8 bosons with linear and harmonic forces in 3D

In the 3D continuum (ħ = 1), 8 bosons have H = Σ pᵢ²/2 + Σ (rᵢⱼ + rᵢⱼ²/10), with 28 pairs. Bound the lowest energy E at zero total momentum.

Final and intermediate bounds are rounded outwards (lower ones down, upper ones up), with their coefficients rounded in the safe direction. Gaps come from the printed numbers.

1. Hall and Post's identity. At zero total momentum Σ pᵢ² = Σ (pᵢ − pⱼ)²/8, so H is 1/4 of a sum over pairs of h = −∇² + 4r + 0.4r².

2. A Coulomb envelope. Positive powers of r are convex in 1/r, so they lie above their tangents, and −∇² − g/r ≥ −g²/(2ℓ + 2)² at angular momentum ℓ.
Touching at r = 0.76, h ≥ −∇² + 6.77312 − 2.6615808/r ≥ 6.77312 − 2.6615808²/4 ≥ 5.002.
So E ≥ 7·5.002 ≥ 35.01.

3. Local energies. If φu > 0 and Q = r(h − ε)(φu)/φ ≥ 0, then h ≥ ε at that angular momentum, by Barta's inequality. The polynomial u is the series solution of Q = 0, cut off and rounded down.
ε = 5.9, φ = exp(−1.5r − 0.25r²): Q = −ru″ − (2 − 3r − r²)u′ + (3 − 6.65r + 2.5r² + 0.15r³)u.
Then u = 1 + 1.5r gives Q ≥ 2.35r − 5.98r² + 3.9r³ + 0.225r⁴ ≥ 0, as 5.98² ≤ 4·2.35·3.9.
ε = 6.13, φ = exp(−2r − 0.25r²): Q = −ru″ − (2 − 4r − r²)u′ + (4 − 8.63r + 2r² + 0.15r³)u.
Then u = 1 + 2r + 1.22r² gives Q ≥ 0.05r + 1.38r² − 3.939r³ + 2.74r⁴ + 0.183r⁵ ≥ r²(r − 0.68)²(2.98 + 0.183r), term by term.
ε = 6.24, φ = exp(−2.6r − 0.25r²): Q = −ru″ − (2 − 5.2r − r²)u′ + (5.2 − 11.5r + 1.4r² + 0.15r³)u.
Then u = 1 + 2.6r + 2.59r² + 1.208r³ gives Q ≥ 0.008r² + 4.3114r³ − 6.252r⁴ + 2.0797r⁵ + 0.1812r⁶ ≥ r³(r − 1.3)²(2.55 + 0.1812r), term by term.
ε = 6.28, φ = exp(−2.9r − 0.25r²): Q = −ru″ − (2 − 5.8r − r²)u′ + (5.8 − 13.19r + 1.1r² + 0.15r³)u.
Then u = 1 + 2.9r + 3.40r² + 2.07r³ + 0.665r⁴ gives Q ≥ 0.05r + 0.069r² + 0.018r³ + 2.366r⁴ − 3.325r⁵ + 1.042r⁶ + 0.09975r⁷ ≥ r⁴(r − 1.34)²(1.309 + 0.09975r), term by term.
The first polynomial gives E ≥ 7·5.9 = 41.3, and the last E ≥ 7·6.28 = 43.96.

4. A trial state. With all 8 in exp(−r²/2), the relative motion has the oscillator energy 21/2, half of it kinetic, and Σ⟨rᵢⱼ⟩ = 28·2√(2/π) ≤ 44.682 and Σ⟨rᵢⱼ²⟩ = 28·3 = 84.

5. The upper bound. Stretching that state by t gives ⟨H⟩ ≤ 21/(4t²) + 44.682t + 8.4t². At t = 0.58, E ≤ 44.35.

Result: 43.96 ≤ E ≤ 44.35. Relative to the trial state's kinetic energy, (21/4)/0.58² ≈ 15.6, the gaps are 59.9% (Coulomb envelope), 19.6% (first polynomial) and 2.5% (last polynomial). The pair's numerical solution, which guided each ε, would give 44.26 (uncertified).

Second case. 8 bosons have H = Σ pᵢ²/2 + Σ (rᵢⱼ + rᵢⱼ²), with 28 pairs.

1. Hall and Post's identity. At zero total momentum Σ pᵢ² = Σ (pᵢ − pⱼ)²/8, so H is 1/4 of a sum over pairs of h = −∇² + 4r + 4r².

2. A Coulomb envelope.
Touching at r = 0.6, h ≥ −∇² + 9.12 − 3.168/r ≥ 9.12 − 3.168²/4 ≥ 6.610.
So E ≥ 7·6.610 = 46.27.

3. Local energies.
ε = 8.6, φ = exp(−1.3r − 0.8r²): Q = −ru″ − (2 − 2.6r − 3.2r²)u′ + (2.6 − 5.49r − 0.16r² + 1.44r³)u.
Then u = 1 + 1.3r gives Q ≥ 1.27r − 3.14r² + 1.23r³ + 1.87r⁴ ≥ r(r − 0.57)²(3.36 + 1.87r), term by term.
ε = 8.89, φ = exp(−1.8r − 0.8r²): Q = −ru″ − (2 − 3.6r − 3.2r²)u′ + (3.6 − 7.33r − 1.76r² + 1.44r³)u.
Then u = 1 + 1.8r + 0.938r² gives Q ≥ 0.002r + 0.9364r² − 2.601r³ + 0.9411r⁴ + 1.350r⁵ ≥ r²(r − 0.603)²(2.569 + 1.350r), term by term.
ε = 8.96, φ = exp(−2.3r − 0.8r²): Q = −ru″ − (2 − 4.6r − 3.2r²)u′ + (4.6 − 9.45r − 3.36r² + 1.44r³)u.
Then u = 1 + 2.3r + 1.95r² + 0.764r³ gives Q ≥ 0.01r + 0.007r² + 1.822r³ − 3.126r⁴ + 0.2409r⁵ + 1.100r⁶ ≥ r³(r − 0.904)²(2.229 + 1.100r), term by term.
ε = 8.982, φ = exp(−2.6r − 0.8r²): Q = −ru″ − (2 − 5.2r − 3.2r²)u′ + (5.2 − 10.942r − 4.32r² + 1.44r³)u.
Then u = 1 + 2.6r + 2.683r² + 1.450r³ + 0.4090r⁴ gives Q ≥ 0.0056r² + 0.001814r³ + 0.84154r⁴ − 1.6406r⁵ + 0.32112r⁶ + 0.58896r⁷ ≥ r⁴(r − 0.799)²(1.262 + 0.58896r), term by term.
The first polynomial gives E ≥ 7·8.6 = 60.2, and the last E ≥ 7·8.982 ≥ 62.87.

4. A trial state. As in the last case.

5. The upper bound. Stretching that state by t gives ⟨H⟩ ≤ 21/(4t²) + 44.682t + 84t². At t = 0.445, E ≤ 63.03.

Result: 62.87 ≤ E ≤ 63.03. Relative to the trial state's kinetic energy, (21/4)/0.445² ≈ 26.5, the gaps are 63.2% (Coulomb envelope), 10.7% (first polynomial) and 0.60% (last polynomial). The pair's numerical solution would give 63.00 (uncertified).